Weighted clusters for the spin-1/2 Heisenberg model on an eight-coordinated tetragonal net, J = (1, 1, 1)

Spins 1/2 sit on an infinite eight-coordinated tetragonal net. Its 3D cell has four sites (A1 to A4), and A2(0,−1,0) is A2 shifted by (0,−1,0) cells. Each cell's 16 bonds form three symmetry classes:
class 1, J₁ = 1: A1–A2(0,−1,0), A1–A2(−1,−1,−1), A3–A4(−1,0,0), A3–A4(0,0,1) (making chains)
class 2, J₂ = 1: A1–A2, A1–A2(−1,−1,0), A3–A4, A3–A4(0,1,1) (making chains)
class 3, J₃ = 1: A1–A3, A1–A3(−1,−1,−1), A1–A4, A1–A4(−1,0,0), A2–A3, A2–A3(0,0,−1), A2–A4, A2–A4(0,1,0) (making a connected net)
H = Σ J Sᵢ·Sⱼ counts each bond once, with ħ = 1. Bound the ground-state energy per site, e.

Bounds are rounded outwards (lower ones down, upper ones up). Unless stated otherwise, gaps and percentages come from the printed numbers.

Let c₁, c₂, c₃ be the means of ⟨S·S⟩ over each class. Then e = c₁ + c₂ + 2c₃. Adding angular momenta shows 2c₁ + 2c₂ ≥ −3/2 on a four-arm star (A1, A2, A2(0,−1,0), A2(−1,−1,0), A2(−1,−1,−1)), c₁ + 2c₃ ≥ −3/4 on a triangle (A1, A3, A4(−1,0,0)) and c₂ + 2c₃ ≥ −3/4 on a triangle (A1, A3, A4). Multiplying by 0.25, 0.5 and 0.5 and summing gives e ≥ −1.1250.

Any state bounds e from above. These repeat a unit along the given cell vectors, perhaps with commuting or disjoint gates on top, so that interval arithmetic can evaluate them on the infinite lattice.
optimized unit | repeated by | e ≤
four unentangled spins | (1,0,0) (0,1,0) (0,0,1) | −0.5 + 10⁻⁶
four spins with 16 commuting gates exp(−iθSᶻSᶻ), one a bond, in local axes | (1,0,0) (0,1,0) (0,0,1) | −0.6633
one 16-site cluster | (1,2,0) (1,1,2) (1,0,0) | −0.6055
one 16-site cluster joined by four 4-site gates | (2,1,1) (1,−1,1) (0,1,1) | −0.6520

For Anderson's cluster bound, spread one cell's total couplings, 4 for c₁, 4 for c₂ and 8 for c₃, over the matching terms in a cluster, to make an operator W. Averaged over its symmetry copies, ⟨W⟩ = 4e in the ground state, so e ≥ λ/4 for its lowest eigenvalue λ. The weights can be tuned, and other terms added with weights that cancel over equivalent places, since neither changes that average. These are six of 48 clusters tried with tuned weights, each the best trade-off of bound and simplicity in its size range, except III, picked as a weaker contrast:
I, a tetrahedron with two of its 16 neighbours: A1, A2, A3, A4, A4(−1,0,0), A1(1,1,1)
II, a triangle with five of its 14 neighbours: A1, A3, A4, A2, A4(−1,0,0), A3(−1,−1,−1), A2(−1,−1,0), A2(0,−1,0)
III, a tetrahedron with four of its 16 neighbours: A1, A2, A3, A4, A2(0,−1,0), A3(0,0,−1), A4(−1,0,0), A1(1,1,1)
IV, A1 with its eight neighbours and two further sites: A1, A3, A4(−1,0,0), A4, A3(−1,−1,−1), A2, A2(−1,−1,0), A2(0,−1,0), A2(−1,−1,−1), A4(0,0,1), A3(−1,0,−1)
V, a triangle with ten of its 14 neighbours: A1, A3, A4(−1,0,0), A2, A2(−1,−1,0), A4, A3(−1,−1,−1), A2(0,−1,0), A2(−1,−1,−1), A1(−1,0,0), A1(1,1,1), A4(0,0,1), A3(−1,0,−1)
VI, A1 with its eight neighbours and five further sites: A1, A4, A3(−1,−1,−1), A3(0,−1,−1), A4(−1,−1,−1), A1(0,−1,−1), A3, A4(−1,0,0), A2, A2(−1,−1,0), A2(0,−1,0), A2(−1,−1,−1), A4(0,0,1), A3(−1,0,−1)

The table has certified lower bounds on e, with the number of free weights in brackets. The gap is from a row's best bound to the best trial state's energy, relative to that energy's magnitude, 0.6633.
cluster | sites | bonds by class | equal weights | tuned weights | added pair terms | added four-site terms | gap | seconds
I | 6 | 2+2+6 | −1.1611 | −1.0260 (7) | −1.0246 (9) | −1.0238 (22) | 54% | <0.1
II | 8 | 2+4+9 | −1.1156 | −0.9252 (12) | −0.9212 (17) | −0.9120 (78) | 37% | 0.3
III | 8 | 4+2+8 | −1.1036 | −1.0238 (1) | none free | none free | 54% | 0.1
IV | 11 | 5+4+10 | −1.0183 | −0.8041 (7) | −0.7878 (15) | −0.7821 (58) | 18% | 3
V | 13 | 7+4+12 | −1.0407 | −0.8037 (9) | −0.7853 (21) | not run | 18% | 4
VI | 14 | 6+6+14 | −0.9304 | −0.8038 (11) | −0.7851 (27) | not run | 18% | 8
On IV, tuned weights close 60% of the gap from −1.0183, added pair terms 4.6% and added four-site terms 1.6%.

Number the sites of IV from 1 to 11. Each row's terms share its weight evenly.
for | terms | equal weight | mean in a ground state of that W | tuned weight
c₁ | 1–8, 1–9 | 1.6 | −0.243 | 3.63
c₁ | 2–3 | 0.8 | −0.182 | 0.25
c₁ | 2–10, 3–11 | 1.6 | −0.628 | 0.12
c₂ | 1–6, 1–7 | 2 | −0.408 | 3.5
c₂ | 2–4, 3–5 | 2 | −0.229 | 0.5
c₃ | 1–2, 1–3 | 1.6 | −0.081 | 2.47
c₃ | 1–4, 1–5 | 1.6 | 0.158 | 2.82
c₃ | 2–6, 3–7 | 1.6 | 0.021 | 0.99
c₃ | 4–6, 5–7 | 1.6 | −0.326 | 0.88
c₃ | 4–8, 5–9 | 1.6 | −0.558 | 0.84
Equal weights let c₃ be −0.558 on 4–8 but 0.158 on the equivalent 1–4. Tuning gives these two terms the weights 0.42 and 1.4, and both means become −0.066 in a mixture of the tuned W's lowest states. For total Sᶻ = 1/2, 3/2, 5/2, 7/2, 9/2, W's lowest levels are −3.2164, −3.2164, −3.2139, −3.1975, −3.0094, and no other sector goes below the least of them. With these rounded weights, interval Cholesky factorization proves W ≥ −3.2165, so e ≥ −0.8042. The table's −0.8041 comes from a separate certificate, with the weights tuned to seven decimals.

That optimum still tells apart operators that the lattice makes equivalent. Added terms equalize the sets (a), (b) and (c) in turn, each the best of up to four tried, using five of the eight further free weights.
set | added terms | mean just before its turn | weight
(a) | S·S on 2–7, 3–6 | 0.091 | 0.07
(a) | S·S on 2–8, 3–9 | 0.088 | 0.31
(a) | S·S on 8–10, 9–11 | −0.103 | −0.38
(b) | S·S on 2–5, 3–4 | 0.190 | −1.02
(b) | S·S on 6–8, 7–9 | 0.236 | 1.02
(c) | S·S on 1–10, 1–11 | −0.006 | −0.17
(c) | S·S on 4–9, 5–8 | 0.062 | 0.16
(c) | S·S on 6–11, 7–10 | 0.040 | 0.01
The ten earlier weights are now 3.56, 0.26, 0.18, 3.51, 0.49, 2.61, 2.87, 0.8, 0.89, 0.83. With this rounding, W ≥ −3.1595, so e ≥ −0.7899, a gain of 0.0143. With unrounded weights, the three steps bring 50%, 40% and 10% of the gain. The table's −0.7878 comes from a separate certificate, with all 15 free weights tuned to seven decimals.

The best lower bound is the table's entry for IV with added four-site terms, whose certificate isn't printed. So −0.7821 ≤ e ≤ −0.6633, which is 0.1633 to 0.2821 below the unentangled state's −0.5. Diagonalizing 20 sites with periods (2,1,1) (1,0,2) (1,−1,0) gives an uncertified −0.7508.
uncertified mean | optimum of cluster IV | best trial state | difference × coefficient in e
c₁ | −0.3575 | −0.3094 | 0.0481
c₂ | −0.3352 | −0.2956 | 0.0396
c₃ | −0.0447 | −0.0291 | 0.0312
The last column adds up to 0.1189, which differs from cluster IV's gap of 0.1188 owing to rounding.

Retuning cluster V, without added terms, at other values of J₂ gives these bounds, beside its uncertified means:
J₂ | e ≥ | c₁ | c₂ | c₃
0.25 | −0.6519 | −0.30 | −0.06 | −0.17
0.5 | −0.6803 | −0.35 | −0.16 | −0.12
0.75 | −0.7327 | −0.37 | −0.25 | −0.09
1.25 | −0.8884 | −0.34 | −0.36 | −0.05
1.5 | −0.9834 | −0.31 | −0.40 | −0.04
2 | −1.1944 | −0.27 | −0.44 | −0.02
Used as a trial state at another J₂, the original ground state has energy e + (c₂)(J₂ − 1), which can't be below that row's bound. Since e ≤ −0.6633, J₂ = 2 gives c₂ ≥ (−1.1944 + 0.6633)/1 ≥ −0.532 and J₂ = 0.25 gives c₂ ≤ (−0.6519 + 0.6633)/(−0.75) ≤ −0.015.